Casimir bounds for Mn₅Cr₃ as a singly bridged double cubane

Sites 1…5 are Mn²⁺ (s = 5/2); sites 6, 7, 8 are Cr³⁺ (s = 3/2). H = Σ J Sᵢ·Sⱼ over 13 bonds (model values, cm⁻¹):
J = 4 on 5–6, 5–7, 5–8, 6–7, 6–8, 7–8
J = 3 on 1–2, 1–3, 1–4, 2–3, 2–4, 3–4
J = 2 on 4–5
Bound E₀, the lowest of its 497,664 energies, by splitting H into solvable pieces.

Bounds are rounded outwards (lower ones down, upper ones up). Gaps, the slack and its shares come from the printed numbers.

If H is a sum of pieces, E₀ is at least the sum of their lowest eigenvalues. S(A) sums the spins on the sites A, so S(A)² = Σ s(s+1) + 2Σ Sᵢ·Sⱼ. Two such spins of sizes a and b, coupled to c (written a ⊗ b → c), have S(A)·S(B) = [c(c+1) − a(a+1) − b(b+1)]/2. Images are under the 36 symmetries generated by (2 3), (1 2), (7 8) and (6 7).

Minimizing each bond, E₀ ≥ −6×3×(5/2)×(5/2 + 1) − 2×(5/2)×(5/2 + 1) − 3×4×(3/2)×(5/2 + 1) − 3×4×(3/2)×(3/2 + 1) = −283. That would need S₄·S(1,2,3,5) = −4×8.75 = −35, below its minimum −27.5.

A star is a site with some of its neighbours. A linear program shares the couplings among stars:
  2 S₅·S(4,6,7,8) ≥ −2×(5/2)×(7 + 1) = −40
  1.5 S₁·S(2,3,4) ≥ −1.5×(5/2)×(15/2 + 1) = −31.875; likewise S₂·S(1,3,4) and S₃·S(1,2,4)
  1.5 S₄·S(1,2,3) ≥ −1.5×(5/2)×(15/2 + 1) = −31.875
  2 S₆·S(5,7,8) ≥ −2×(3/2)×(11/2 + 1) = −19.5; likewise S₇·S(5,6,8) and S₈·S(5,6,7)
Pairs in several pieces get their full J: 2×1.5 = 3 on 1–2, 1–4; 2×2 = 4 on 5–6, 6–7 (and pairs equivalent by symmetry). So E₀ ≥ −40 − 3×31.875 − 31.875 − 3×19.5 = −226. No weights do better: ⟨Sᵢ·Sⱼ⟩ = −85/12 on 1–2, 1–3, 1–4, 2–3, 2–4, 3–4; −6.25 on 4–5; −55/12 on 5–6, 5–7, 5–8; −31/12 on 6–7, 6–8, 7–8 obeys all such inequalities at this energy. But it makes S(1,2,3,4)² = 35 + 2×(−6×85/12) = −50, below its minimum 0.

Adding triangles and tetrahedra:
  1.5 S(1,2,3,4)² ≥ 0
  2 S(5,6,7,8)² ≥ 0
  2 S₄·S₅ ≥ −2×(5/2)×(5/2 + 1) = −17.5
Subtract the squares' s(s+1) terms, 8×8.75 + 6×3.75 = 92.5. So E₀ ≥ −17.5 − 92.5 = −110. Bicliques such as S(1,2)·S(3,4) gain nothing.

S(A)², S(B)² and S(A)·S(B) commute, so mixed pieces are solvable too, bonded or not:
  2 S₅·S(4,6,7,8) + 0.5 S(4,6,7,8)² is least at 5/2 ⊗ 5 → 5/2: 2×(−15) + 0.5×30 = −15
  1.5 S(1,2,3,4)² ≥ 0
  −S₄·S(6,7,8) + 0.5 S(6,7,8)² is least at 5/2 ⊗ 5/2 → 5: −6.25 + 0.5×8.75 = −1.875
  S(5,6,7,8)² ≥ 0
Pairs in several pieces get their full J: 1 − 1 = 0 on 4–6; 2×2 = 4 on 5–6; 2 + 2×1 = 4 on 6–7. Subtract the squares' s(s+1) terms, 7.5×8.75 + 6×3.75 = 88.125. So E₀ ≥ −15 − 1.875 − 88.125 = −105.

Any state's mean energy bounds E₀ from above. A collinear state with 2, 3, 5, 6 down frustrates 1–4, 2–3, 5–6, 7–8 and gives −4×18.75 − 2×15 − 12.5 − 2×9 + 9 + 15 + 2×18.75 = −74. In a coupled state Sᵢ acts as gᵢS(A) (projection theorem), with g = 1 at first. Joining A to B adds the energy K times the product S(A)·S(B), where K = Σ J gᵢgⱼ over the bonds between them:
  Align S(4,7) to 4: g = 3/8 for s = 3/2 and 5/8 for s = 5/2.
  S₁ with S₃, 5/2 ⊗ 5/2 → 0: product (0 − 8.75 − 8.75)/2 = −8.75, K = 3, energy −26.25.
  S₂ with S(4,7), 5/2 ⊗ 4 → 3/2: product (3.75 − 8.75 − 20)/2 = −12.5, K = 3×(5/8) = 1.875, energy −23.4375; g scales by (8.75 − 12.5)/3.75 = −1 and 2.
  S(2,4,7) with S₅, 3/2 ⊗ 5/2 → 1: product (2 − 3.75 − 8.75)/2 = −5.25, K = 2×(5/4) + 4×(3/4) = 5.5, energy −28.875; g scales by (3.75 − 5.25)/2 = −3/4 and 7/4.
  S(2,4,5,7) with S₈, 1 ⊗ 3/2 → 3/2: product (3.75 − 2 − 3.75)/2 = −1, K = 4×(7/4) + 4×(−9/16) = 4.75, energy −4.75; g scales by (2 − 1)/3.75 = 4/15 and 11/15.
  S(2,4,5,7,8) with S₆, 3/2 ⊗ 3/2 → 0: product (0 − 3.75 − 3.75)/2 = −3.75, K = 4×(7/15) + 4×(−3/20) + 4×(11/15) = 4.2, energy −15.75.
So E₀ ≤ −26.25 − 23.4375 − 28.875 − 4.75 − 15.75 = −99.0625, with S = 0.

method | certified E₀ | relative gap to −101.07
13 bonds | ≥ −283.00 | 180%
+ 46 stars | ≥ −226.00 | 124%
+ 10 triangles and tetrahedra | ≥ −110.00 | 8.8%
+ 6 bicliques | ≥ −110.00 | 8.8%
4 pieces as above | ≥ −105.00 | 3.9%
SDP, ⟨O†O⟩ ≥ 0 for O linear in the spins (8 moments, <0.1 s) | ≥ −110.01 | 8.8%
SDP, O quadratic (65 moments, <0.1 s) | ≥ −101.51 | 0.44%
collinear | ≤ −74.00 | 27%
coupled | ≤ −99.06 | 2.0%
matrix-product state (6 multiplets kept, S = 0, 0.7 s) | ≤ −101.07 | 0

Uncertified ⟨Sᵢ·Sⱼ⟩, averaged over images, in the matrix-product state (coupled state in brackets): −2.92 (−2.92) on 1–2, −2.74 (−2.60) on 1–4, −6.15 (−6.56) on 4–5, −2.74 (−2.48) on 5–6, −0.42 (−0.54) on 6–7. The last split's slack, −101.07 + 105 = 3.93, divides among its pieces by how far their means in that state (from unrounded correlations) exceed their minima:
piece | mean | minimum | share with images
1.5 S(1,2,3,4)² | 1.6 | 0 | 41%
S(5,6,7,8)² | 1.07 | 0 | 27%
2 S₅·S(4,6,7,8) + 0.5 S(4,6,7,8)² | −14.37 | −15 | 16%
−S₄·S(6,7,8) + 0.5 S(6,7,8)² | −1.25 | −1.875 | 16%